A ring of 25 squares around 1/3 of a flux quantum

· A B · C · ·
D E F G H I ·
J K L ○ ○ M N
O P Q R ○ ○ S
T · U V W X Y

A flux f = 1/3 threads the hole ○, and the lettered unit squares are field-free, with Neumann walls. Bound the lowest eigenvalue λ₁ of the continuum magnetic Laplacian.

Bounds, including those on the difference between two levels, are rounded outwards (lower ones down, upper ones up). Gaps and that difference come from the printed bounds.

For an upper bound, let ψ have constant modulus, and let its phase change only across the strips from the hole to the outside: G, S, W and X of length 1; CH, IM, MN and RV of length 2; JKL of length 3; OPQR of length 4. They cross at right angles in M and R, and add like resistors, to Σ1/length = 79/12, so λ₁ ≤ (2π/3)²/(25×79/12) ≤ 0.0267.

From below, split ψ into its means on the squares and a remainder, which costs at least π². That gives 1/λ₁ ≤ 1/a + 1/π², where a is the lowest level of the squares' graph Laplacian, with the phase 2π/3 on VW. Less 0.0129, that matrix has these Gaussian pivots:

square | neighbours | diagonal | pivot
A | B E | 1.9871 | 1.987
B | A F | 1.9871 | 1.484
C | H | 0.9871 | 0.987
D | E J | 1.9871 | 1.987
E | A D F K | 3.9871 | 2.810
F | B E G L | 3.9871 | 2.675
G | F H | 1.9871 | 1.613
H | C G I | 2.9871 | 1.354
I | H M | 1.9871 | 1.249
J | D K O | 2.9871 | 2.364
K | E J L P | 3.9871 | 2.863
L | F K Q | 2.9871 | 1.853
M | I N | 1.9871 | 1.167
N | M S | 1.9871 | 1.130
O | J P T | 2.9871 | 2.416
P | K O Q | 2.9871 | 1.857
Q | L P R U | 3.9871 | 2.447
R | Q V | 1.9871 | 1.578
S | N Y | 1.9871 | 1.089
T | O | 0.9871 | 0.319
U | Q V | 1.9871 | 1.296
V | R U W | 2.9871 | 0.906
W | V X | 1.9871 | 0.883
X | W Y | 1.9871 | 0.855
Y | S X | 1.9871 | 0.00098

All 25 are positive, so a > 0.0129 and λ₁ ≥ 0.0128. On Crouzeix–Raviart triangles of diameter h:

h | edges | Liu's bound | linear Ritz | gap/Ritz | time
1 | 169 | 0.0146 | 0.0188 | 22% | 20 ms
1/2 | 638 | 0.0155 | 0.0173 | 10% | 50 ms
1/4 | 2476 | 0.01603 | 0.01669 | 4.0% | 80 ms
1/8 | 9752 | 0.01622 | 0.01648 | 1.6% | 0.4 s

Given Liu's bound on a higher level, Lehmann–Goerisch with quartic elements encloses two.

f | graph bound | given | λ₁ | λ₂ | strips' bound
1/16 | 0.000502 | λ₃ ≥ 0.247 | 0.0006348 to 0.0006350 | 0.1332 to 0.1333 | 3π²/31600 ≤ 0.000937
1/8 | 0.00198 | λ₃ ≥ 0.256 | 0.002519 to 0.002520 | 0.1256 to 0.1257 | 3π²/7900 ≤ 0.00375
1/4 | 0.00768 | λ₃ ≥ 0.282 | 0.009708 to 0.009710 | 0.1039 to 0.1040 | 3π²/1975 ≤ 0.0150
1/3 | 0.0128 | λ₃ ≥ 0.3 | 0.01634 to 0.01635 | 0.08915 to 0.08917 | 16π²/5925 ≤ 0.0267
3/8 | 0.0155 | λ₃ ≥ 0.308 | 0.01978 to 0.01979 | 0.08267 to 0.08268 | 27π²/7900 ≤ 0.0338
7/16 | 0.0189 | λ₃ ≥ 0.317 | 0.02413 to 0.02414 | 0.07529 to 0.07531 | 147π²/31600 ≤ 0.0460
1/2 | 0.0203 | λ₃ ≥ 0.32 | 0.02595 to 0.02596 | 0.07245 to 0.07247 | 12π²/1975 ≤ 0.0600

At f = 1/2 they avoid crossing by 0.0464 to 0.0466, and the lower quartic state has these probabilities, in percent and uncertified (rounding makes the sum 99.9%):

   ·  6.1  5.8    ·  2.6    ·    ·
 6.4  6.1  5.4  4.0  2.5  1.4    ·
 6.4  6.1  5.5    ○    ○  0.7  0.2
 6.5  6.0  5.2  4.4    ○    ○ <0.1
 6.7    ·  4.7  3.8  2.3  0.9  0.2